Ising model on the hcp lattice, with J₁, J₁′, J₄ and Y

The infinite hcp lattice consists of the integer points (x, y, z) with x − y ≡ 0 mod 3 for even z and x − y ≡ 1 mod 3 for odd z, with metric R² = x² + xy + y² + 2z². Each site has a spin σ = ±1, and H = Σ J σᵢσⱼ + Σ Y σᵢσⱼσₖσₗ, counting each pair once, with couplings labelled by symmetry class. Y acts on every image of the regular tetrahedron (2,−1,0), (0,0,0), (1,1,0), (1,0,1) (2 per site).

class | R² | example | pairs per site
1 | 3 | (0,0,0) to (1,1,0), Δz = 0 | 3
1′ | 3 | (0,0,0) to (1,0,1), Δz = ±1 | 3
4 | 9 | (0,0,0) to (2,1,1), Δz = ±1 | 6

Bound the ground-state energy per site, E₀, for (J₁, J₁′, J₄, Y) = (4, −1, 1, 1), (3, 2, −1, −1), (6, −1, −1, 2), (4, −4, 2, −1) and (3, 3, −1, 1).

With spatial averages C = ⟨σᵢσⱼ⟩ and U = ⟨σᵢσⱼσₖσₗ⟩, the energy per site is E = 3J₁C₁ + 3J₁′C₁′ + 6J₄C₄ + 2YU. An inequality that holds in every state of a small cluster can be averaged over all the cluster's symmetry images. That makes it a linear constraint on these moments in any configuration, periodic or not. Below, a, b, c, … are the values on a cluster's sites, in order, and brackets give the classes of their pairs. Each step adds a constraint that the last optimum violates, and minimizes E again. The steps were picked from a wider search, with the final certificate known.

For (4, −1, 1, 1), E = 12C₁ − 3C₁′ + 6C₄ + 2U. Term by term, E ≥ −23 at the moments (C₁, C₁′, C₄, U) = (−1, 1, −1, −1).
On the equilateral triangle a (0,0,0), b (1,1,0), c (−1,2,0) [all pairs in class 1], ⟨(a+b+c)²⟩ = 3 + 6C₁ ≥ 1, as the sum is odd, so L₁ = 1 + 3C₁ ≥ 0. It was −2 at the last optimum; now linear programming gives E ≥ −15 at (−1/3, 1, −1, −1).
On the triangle a (0,0,0), b (−1,2,0), c (2,1,1) [ab in class 1; ac, bc in 4], (a+b+c)² ≥ 1 gives L₂ = 1 + C₁ + 2C₄ ≥ 0. It was −4/3; now E ≥ −11 at (−1/3, 1, −1/3, −1).
On (0,0,0), (1,1,0), (1,0,1) [ab in 1; ac, bc in 1′], (a+b−c)² ≥ 1 gives L₃ = 1 + C₁ − 2C₁′ ≥ 0. It was −4/3; now E ≥ −9 at (−1/3, 1/3, −1/3, −1).
The certificate is E + 9 = (5/2)L₁ + 3L₂ + (3/2)L₃ + 2(1 + U), in which no term is negative. From above, a search of periodic cells suggests σ = −1 only where y ≡ 0, 1 mod 4 (8-site cell). Per cell 16 of 24, 8 of 24 and 32 of 48 pairs are antiparallel, which matches the optimum, so E₀ = −9.
Relative to the ordering energy (a uniformly random configuration’s energy minus this one’s), 9, the gap went 156%, 67%, 22%, 0, and dropping one constraint reopens it to 56% (L₁), 44% (L₂) or 22% (L₃). For general couplings the multipliers are (2J₁ + J₁′ − 2J₄)/2 on L₁, 3J₄ on L₂, −3J₁′/2 on L₃ and 2Y on (1 + U). Varying Y alone, the proof holds for Y ≥ 0.

For (3, 2, −1, −1), E = 9C₁ + 6C₁′ − 6C₄ − 2U. With L₁ to L₃, E ≥ −17 at (−1/3, −1, 1, 1).
On the sites of L₂, (a+b−c)² ≥ 1 gives L₄ = 1 + C₁ − 2C₄ ≥ 0. It was −4/3; now E ≥ −13 at (−1/3, −1, 1/3, 1).
On the sites of L₃, (a+b+c)² ≥ 1 gives L₅ = 1 + C₁ + 2C₁′ ≥ 0. It was −4/3; now E ≥ −9 at (−1/3, −1/3, 1/3, 1).
The certificate is E + 9 = L₁ + 3L₄ + 3L₅ + 2(1 − U). Take σ = −1 only where y + 2z ≡ 0, 1 mod 4 (8-site cell). Per cell 16 of 24, 16 of 24 and 16 of 48 pairs are antiparallel, which matches the optimum, so E₀ = −9.
Relative to the ordering energy, 9, the gap went 89%, 44%, 0, and dropping one constraint reopens it to 22% (L₁), 44% (L₄) or 44% (L₅). The simpler choice of σ = −1 only where x + y ≡ 0 mod 2 (4-site cell, B19 order) has moments (−1/3, −1/3, −1/3, 1), so the certificate's nonzero term is L₄ = 4/3, and it lies 3·(4/3) = 4 above the lower bound.

For (6, −1, −1, 2), E = 18C₁ − 3C₁′ − 6C₄ + 4U. With L₁ to L₅, E ≥ −13 at (−1/3, 1/3, 1/3, −1).
The certificate is E + 13 = (9/2)L₁ + (3/2)L₃ + 3L₄ + 4(1 + U). Take σ = −1 only where x + y + z ≡ 0 mod 2 (4-site cell). Per cell 8 of 12, 4 of 12 and 8 of 24 pairs are antiparallel, which matches the optimum, so E₀ = −13.
Relative to the ordering energy, 13, dropping one constraint reopens the gap to 69% (L₁), 15% (L₃) or 31% (L₄). For general couplings the multipliers are (2J₁ + J₁′ + 2J₄)/2 on L₁, −3J₁′/2 on L₃, −3J₄ on L₄ and 2Y on (1 + U). Varying J₄ alone, the proof holds for −11/2 ≤ J₄ ≤ 0. Above 0 the structure is beaten by σ = −1 only where y ≡ 0, 1 mod 4 (8-site cell), with moments (−1/3, 1/3, −1/3, −1).

For (4, −4, 2, −1), E = 12C₁ − 12C₁′ + 12C₄ − 2U. With L₁ to L₅, E ≥ −14 at (−1/3, 1/3, −1/3, 1).
On the regular tetrahedron a (2,−1,0), b (0,0,0), c (1,1,0), d (1,0,1) [ab, ac, bc in 1; ad, bd, cd in 1′; abcd in U], ⟨(1−a)(1−b)(1−c)(1+d) + (1+a)(1+b)(1+c)(1−d)⟩ = 2 + 6C₁ − 6C₁′ − 2U, so L₆ = 1 + 3C₁ − 3C₁′ − U ≥ 0. It was −2, but (1, 1, −1, 1) still reaches −14.
On (0,0,0), (1,1,0), (0,−1,1) [ab in 1; ac in 1′; bc in 4], (b+c−a)² ≥ 1 gives L₇ = 1 − C₁ − C₁′ + C₄ ≥ 0. It was −2; now E ≥ −11 at (0, 1/2, −1/2, −1/2).
On a (0,0,0), b (1,1,0), c (−1,2,0), d (0,3,0), e (1,0,1), f (−1,1,1), g (2,1,1), k (0,2,1), add these lines, whose means follow the arrows:
  4(ac + ef) + 2cd + eg − ek − 2bc − 3gk − 4bd → C₁
  bk − 2(ae + cf + ck + dk) − 3(be + bg) − 4af → −17C₁′
  4(ag + cg + de + df) → 16C₄
  4dg − 2(ak + bf) → 0, in a further class 2, with R² = 6
  begk → U
Over 2⁸ states the least sum is −15, so L₈ = 15 + C₁ − 17C₁′ + 16C₄ + U ≥ 0. It was −2; now E ≥ −74/7 at (−1/7, 3/7, −3/7, −5/7).
The certificate is E + 74/7 = (30/7)L₂ + (6/7)L₃ + (31/14)L₆ + (3/14)L₈. Take σ = −1 only where 2x − 4y + 7z ≡ 0, 1, 2, 3, 6, 11 mod 14 (14-site cell). Per cell 24 of 42, 12 of 42 and 60 of 84 pairs are antiparallel, which matches the optimum, so E₀ = −74/7.
Relative to the ordering energy, 74/7, the gap went 32%, 32%, 4.1%, 0, and dropping one constraint reopens it to 48% (L₂), 0.90% (L₃), 32% (L₆) or 4.1% (L₈). As U = −5/7 + (6/7)L₂ + (18/7)L₃ − (31/28)L₆ − (3/28)L₈, any configuration within ε of E₀ has −5/7 − (1/2)ε ≤ U ≤ −5/7 + 3ε.

For (3, 3, −1, 1), E = 9C₁ + 9C₁′ − 6C₄ + 2U. With L₁ to L₈, E ≥ −10 at (−1/3, −1/3, 1/3, −1).
On the sites of L₆, ⟨(1−a)(1−b)(1−c)(1−d) + (1+a)(1+b)(1+c)(1+d)⟩ = 2 + 6C₁ + 6C₁′ + 2U, so L₉ = 1 + 3C₁ + 3C₁′ + U ≥ 0. It was −2; now E ≥ −8 at (1, −1, 1, −1).
On the sites of L₇, (a−b+c)² ≥ 1 gives L₁₀ = 1 − C₁ + C₁′ − C₄ ≥ 0. It was −2; now E ≥ −13/2 at (0, −1/2, 1/2, 1/2).
On the sites of L₈, add:
  4(ac + ef) + 2cd + eg − ek − 2bc − 3gk − 4bd → C₁
  4af + 3(be + bg) + 2(ae + cf + ck + dk) − bk → 17C₁′
  −4(ag + cg + de + df) → −16C₄
  2(ak + bf) − 4dg → 0, in class 2
  −begk → −U
Over 2⁸ states the least sum is −15, so L₁₁ = 15 + C₁ + 17C₁′ − 16C₄ − U ≥ 0. It was −2; now E ≥ −44/7 at (−1/7, −3/7, 3/7, 5/7).
The certificate is E + 44/7 = (15/7)L₄ + (3/7)L₅ + (59/28)L₉ + (3/28)L₁₁. Take σ = −1 only where 2x − 4y + 7z ≡ 0, 1, 3, 7, 8, 10, 13 mod 14 (14-site cell). Per cell 24 of 42, 30 of 42 and 24 of 84 pairs are antiparallel, which matches the optimum, so E₀ = −44/7.
Relative to the ordering energy, 44/7, the gap went 59%, 27%, 3.4%, 0, and dropping one constraint reopens it to 40% (L₄), 0.76% (L₅), 59% (L₉) or 3.4% (L₁₁). As C₄ = 3/7 − (3/14)L₄ + (5/14)L₅ − (1/28)L₉ − (1/28)L₁₁, any configuration within ε of E₀ has 3/7 − (1/3)ε ≤ C₄ ≤ 3/7 + (5/6)ε.

The searches whose results were kept took 1 s.